Relaxation rate of a facilitated spin chain with a softened constraint

In equilibrium the sites of an infinite chain independently hold 0 or 1, with probabilities 2/3 and 1/3. Site i is redrawn at rate 1 if at least one of the sets {i − 1, i + 3}, {i + 1, i + 3} and {i − 1, i + 1, i + 2} holds only 1's, and at rate 1/10 otherwise. Bound the generator's gap Δ.

All bounds are rounded outwards (lower ones down, upper ones up). The percentage width comes from the printed bounds, as does the percentage after “at least”, which is rounded down.

Minus the generator is H = Σhᵢ, where hᵢ = g(1 − average over site i), and the rate g depends on the context, which is written with a dot for that site. Comparison with independent sites gives Δ ≥ 1/10.

On 2 free sites (in parentheses) between fixed ones, the slowest blocks of H are
0(00,01,10,11)000 (and 2 more with this spectrum): [[2,−1,−1,0], [−2,3,0,−1], [−2,0,3,−1], [0,−2,−2,4]]/30, eigenvalues 0, 1/10 (×2), 1/5
0(00,01,10,11)001 (and 3 more with this spectrum): [[2,−1,−1,0], [−2,3,0,−1], [−2,0,12,−10], [0,−2,−20,22]]/30, characteristic polynomial x(10x − 1)(50x² − 60x + 7), eigenvalues 0, 1/10, (6 − √22)/10, (6 + √22)/10
0(00,01,10,11)011 (and 1 more with this spectrum): [[2,−1,−1,0], [−2,12,0,−10], [−2,0,12,−10], [0,−20,−20,40]]/30, characteristic polynomial x(5x − 2)(5x² − 9x + 1), eigenvalues 0, (9 − √61)/10, 2/5, (9 + √61)/10
0(00,01,10,11)101 (and 1 more with this spectrum): [[11,−10,−1,0], [−20,21,0,−1], [−2,0,12,−10], [0,−2,−20,22]]/30, eigenvalues 0, 1/10, 1, 11/10

On 3 free sites, the slowest blocks of H are
0(000,001,010,011,100,101,110,111)000: [[3,−1,−1,0,−1,0,0,0], [−2,4,0,−1,0,−1,0,0], [−2,0,4,−1,0,0,−1,0], [0,−2,−2,5,0,0,0,−1], [−2,0,0,0,4,−1,−1,0], [0,−2,0,0,−2,5,0,−1], [0,0,−2,0,−2,0,5,−1], [0,0,0,−2,0,−2,−2,6]]/30, eigenvalues 0, 1/10 (×3), 1/5 (×3), 3/10
0(000,001,010,011,100,101,110,111)001: [[3,−1,−1,0,−1,0,0,0], [−2,4,0,−1,0,−1,0,0], [−2,0,13,−10,0,0,−1,0], [0,−2,−20,23,0,0,0,−1], [−2,0,0,0,4,−1,−1,0], [0,−2,0,0,−2,5,0,−1], [0,0,−2,0,−2,0,14,−10], [0,0,0,−2,0,−2,−20,24]]/30, characteristic polynomial x(10x − 1)²(5x − 1)(50x² − 60x + 7)(100x² − 140x + 27), eigenvalues 0, 1/10 (×2), (6 − √22)/10, 1/5, (7 − √22)/10, …

Upper bounds. A test function Σₓe^(ikx)uₓ gives Δ ≤ f/S, its Dirichlet form over its variance, per site. Below, [w] is 1 where the string w occurs and 0 elsewhere. For u = [0000] at k = 0, f sums probability × rate × |change|² over one direction of each move that contributes: 000(1→0)000 64/2187 × 1/15 × 16; 000(1→0)001 32/2187 × 1/15 × 9; 000(1→0)01 16/729 × 1/15 × 4; 000(1→0)100 32/2187 × 1/15 × 1; 000(1→0)101 16/2187 × 2/3 × 1; 000(1→0)110 16/2187 × 1/15 × 1; 000(1→0)111 8/2187 × 2/3 × 1; 100(1→0)000 32/2187 × 1/15 × 9; 100(1→0)001 16/2187 × 1/15 × 4; 100(1→0)01 8/729 × 1/15 × 1; 10(1→0)000 16/729 × 1/15 × 4; 10(1→0)001 8/729 × 1/15 × 1; 1(1→0)000 8/243 × 1/15 × 1. S is the Fourier sum of the covariances at all distances, and both come from unrounded values. The best few distinct bounds from each length of string, with k the best multiple of π/2 or π/3 for each u:
u | mean | covariance at distance 0, 1, … | k | S | f | Δ ≤
[0] | 2/3 | 2/9 | 0 | 2/9 | 26/405 | 13/45
[00] | 4/9 | 20/81, 8/81 | 0 | 4/9 | 32/405 | 8/45
[01] | 2/9 | 14/81, −4/81 | 0 | 2/27 | 2/81 | 1/3
[000] | 8/27 | 152/729, 80/729, 32/729 | 0 | 376/729 | 308/3645 | 77/470
[001] | 4/27 | 92/729, −16/729, −16/729 | π/3 | 92/729 | 28/729 | 7/23
[0000] | 16/81 | 1040/6561, 608/6561, 320/6561, 128/6561 | 0 | 3152/6561 | 0.0749 | 0.156
[00000] | 32/243 | 0.114, 0.0704, 0.0412, 0.0217, … | 0 | 0.398 | 0.0684 | 0.172
[000000] | 64/729 | 0.0801, 0.0508, 0.0313, 0.0183, … | 0 | 0.308 | 0.0587 | 0.191
Optimizing u on 2, 3, 7, 9 sites (2, 4, 64, 256 parameters, 0.6 s) gives Δ ≤ 0.172, 0.156, 0.131, 0.130 at k = 0.

Lower bounds. Let εₘ be the least nonzero level of m consecutive terms with the worst fixed boundary. Terms more than 3 apart commute, so their products are ≥ 0, and ‖h‖ ≤ 1. Squaring the block and adding its translates, as Knabe did, then gives Δ ≥ (mεₘ − 3²)/(m − 3), which no length below makes positive. More flexibly, a semidefinite program makes Σᵢⱼhᵢhⱼ/(m − |i − j|) − γΣhᵢ/m + Y⊗1 − 1⊗Y ≥ 0 on the block, where Y acts on the excited states of m − 1 terms, within each class of strings that they connect. Over all translates Y cancels and only distant products are missing, so H² ≥ γH and Δ ≥ γ.
m | largest matrix | εₘ ≥ | that boundary | unknowns in Y | γ | seconds
4 | 16 | 1/10 | 0…000 | 448 | 0.0164 | 0.2
5 | 32 | 1/10 | 0…000 | 1920 | 0.103 | 2
6 | 64 | 1/10 | 0…000 | 7936 | 0.118 | 70
7 | 128 | 0.099999 | 0…000 | – | not run | 0.2
8 | 256 | 0.099999 | 0…000 | – | not run | 0.7

What mattered at m = 5. Each version of that inequality is limited by a worst block state (uncertified), whose products at distance 0, 1, … add up to about the best γ, in units of its energy. With Y = 0 it has 1, 75, 3, 2, 19% of its energy on successive terms, whereas Y forces equal shares.
version | % of its energy in the leading contexts | products by distance | γ
Y = 0 | 0·101: 28, 0·000: 11, 1·001: 9, 0·100: 8, the rest: 44 | 0.603, −0.129, 0.052, −0.721, 0.027 | none
no products beyond distance 3 | 0·000: 18, 1·000: 12, 0·100: 9, 0·101: 8, the rest: 53 | 0.3923, −0.1256, 0.0240, −0.2423 | 0.0483
full | 0·000: 27, 1·000: 12, 0·100: 11, 0·010: 9, the rest: 41 | 0.301, −0.074, 0.006, −0.151, 0.022 | 0.103

So 0.118 ≤ Δ ≤ 0.130, a width of 9.2% of the upper bound. The level ε₈ ≤ 0.100001, with ≈0, ≈0, ≈0, ≈0, ≈0, ≈0, 40, 60% of its energy on successive terms (averaged over its degenerate states), lies at least 15% below Δ: the ends put it inside the bulk gap.